An off-centre donor in a parabolic dot

The confinement has ω_x = 2, ω_y = 2 and ω_z = 1. In effective atomic units and without spin, H = ½p² + 2(x − 2)² + 2y² + ½z² − 1/r. Enclose E, the lowest level with even parity under y → −y and even parity under z → −z, in the 3D continuum.

Bounds, including intermediate ones, are rounded outwards (lower ones down, upper ones up). Gaps and percentages come from the printed numbers.

Expanded, H = H₀ − 1/r with H₀ = ½p² + 2ρ² + ½z² − 8x + 8, where ρ² = x² + y². Its normal modes have Ω = 2 along x; Ω = 2 along y; Ω = 1 along z. So its spectrum in the sector starts at E₀ = 2.5.

Dropping the harmonic terms leaves the Coulomb level n = 1, so E ≥ −1/2. Giving 0.26p² to the attraction puts its level n = 1 at −0.5/0.52. Then H₀ − 0.26p² starts at 2.5·√0.48 ≥ 1.7320. Together, E ≥ 0.7704. From above, the trial function e^(−λr) with nℓ, abs(m) = 1s, 0 has ⟨H⟩ = 0.5λ² − λ + 8 + 4.5/λ², and λ = 2 gives E ≤ 9.125.

To prove E ≥ ε, show that H − ε has no negative eigenvalue. For a share t of the kinetic energy, write H − ε = [t(p² + λ²)/2 − 1/r] + W. The bracket is diagonal in the Sturmians, which are Coulomb functions with the common exponent λ and ⟨1/r⟩ = 1. Its entries are tλn − 1, with n = radial nodes + ℓ + 1, so only the first few are negative. If W ≥ 0, then W ≥ WP(PWP)⁻¹PW for any projector P (Aronszajn), and with P on a few Sturmians that leaves a finite matrix. For one function φ, with w = ⟨s, Wφ⟩ on each Sturmian s, the determinant changes sign, so that one negative eigenvalue is lifted, if ⟨φ, Wφ⟩ + Σw²/(tλn − 1) < 0. Sturmians left out of a table have w = 0.

Take t = 0.19, λ = 3 and ε = 1.39. Then H₀ − 0.095p² starts at 2.5·√0.81 ≥ 2.2500. That is at least ε + tλ²/2 = 2.245, so W ≥ 0. For the single Sturmian φ with nℓ, abs(m) = 1s, 0,
  Wφ = [2.43/r + 2.11 + 2ρ² + ½z² − 8x]φ.
The table has each operator's element between s and φ at λ = 1. By scaling, w is their sum with the weights 2.11/3 ≈ 0.70333, 2/3³ ≈ 0.074074, 0.5/3³ ≈ 0.018519 and −8/3² ≈ −0.88889, plus 2.43 for s = φ.
s (nℓ, abs(m)) | overlap | ρ² | z² | x | w | tλn − 1 | w²/(tλn − 1)
1s, 0 | 1 | 2 | 1 | 0 | 3.300 | −0.43 | −25.33
2s, 0 | −√2/2 | −3√2 | −3√2/2 | 0 | −0.8509 | 0.14 | 5.172
2p, 1 | 0 | 0 | 0 | −√2 | 1.257 | 0.14 | 11.29
3s, 0 | 0 | 2√3 | √3 | 0 | 0.2887 | 0.71 | 0.1174
3p, 1 | 0 | 0 | 0 | √2/2 | −0.6285 | 0.71 | 0.5564
3d, 0 | 0 | −√6 | √6 | 0 | −0.1361 | 0.71 | 0.026
4s, 0 | 0 | −1 | −1/2 | 0 | −0.08333 | 1.28 | 0.0054
4d, 0 | 0 | 1 | −1 | 0 | 0.05556 | 1.28 | 0.0024
The last column and ⟨φ, Wφ⟩ = 3.300 add up to −4.9 < 0. That lifts the bracket's only negative entry, so E ≥ 1.39.

Now P takes all Sturmians with n ≤ N. The upper bound is Rayleigh–Ritz's in the same shells, with its own λ, and both are checked in interval arithmetic.
N | functions | λ | t | lower | upper | gap/binding | seconds, given λ
1 | 1 | 2.8 | 0.21 | 1.39 | 9.2 | 16 | 0.02
2 | 3 | 2.7 | 0.142 | 1.79 | 5.4 | 7.3 | 0.02
3 | 7 | 2.7 | 0.115 | 1.92 | 3.6 | 3.4 | 0.03
5 | 22 | 2.7 | 0.103 | 1.991 | 2.33 | 0.69 | 0.03
7 | 50 | 3 | 0.086 | 2.0020 | 2.064 | 0.13 | 0.03
10 | 125 | 4 | 0.0534 | 2.00467 | 2.0091 | 0.0090 | 0.1
14 | 308 | 4 | 0.0534 | 2.005073 | 2.005161 | 1.8e-4 | 1
17 | 525 | 6 | 0.0257 | 2.005065 | 2.005115 | 1.0e-4 | 6
λ and t are only roughly tuned in each row, so a row can do worse than an earlier bound. The binding energy obeys 0.494885 ≤ E₀ − E ≤ 0.494927, and relative gaps use its lower end. The earlier lower bounds fall short of the best upper one by 506% (free atom), 249% (shared kinetic energy) and 124% (one-function projection).

Keeping only the lowest angular momenta, at N = 14 and the same λ, with t searched afresh:
max ℓ | its weight in ψ at N = 17 (uncertified) | lower | upper
0 | 0.1625 | 1.29 | 9.0
1 | 0.3364 | 1.70 | 5.2
2 | 0.2773 | 1.87 | 3.3
3 | 0.1442 | 1.971 | 2.48
4 | 0.0553 | 1.996 | 2.18

The best Ritz function's moments (uncertified), with the first trial's in brackets, are ⟨1/r⟩ ≈ 0.504 (2.00), ⟨x²⟩ ≈ 4.01 (0.250), ⟨y²⟩ ≈ 0.246 (0.250), ⟨z²⟩ ≈ 0.475 (0.250) and ⟨x⟩ ≈ 1.94 (0).

Varying a factor on the confining frequencies:
factor | E₀ | binding at least | at most
0.3 | 0.75 | 0.58357 | 0.58358
0.7 | 1.75 | 0.50088 | 0.50094
1 | 2.5 | 0.49488 | 0.49493
1.4 | 3.5 | 0.49361 | 0.49403

The sector's lowest level of H + gx is concave in g, and its slope is the mean ⟨x⟩. So the chords between lower bounds at ±g and E ≤ 2.005115 enclose that mean.
g | lower at g | lower at −g | mean ≥ | ≤
2 | 5.334076 | −2.397580 | 1.66 | 2.21
0.2 | 2.387248 | 1.612148 | 1.910 | 1.965
0.02 | 2.043774 | 1.966195 | 1.932 | 1.946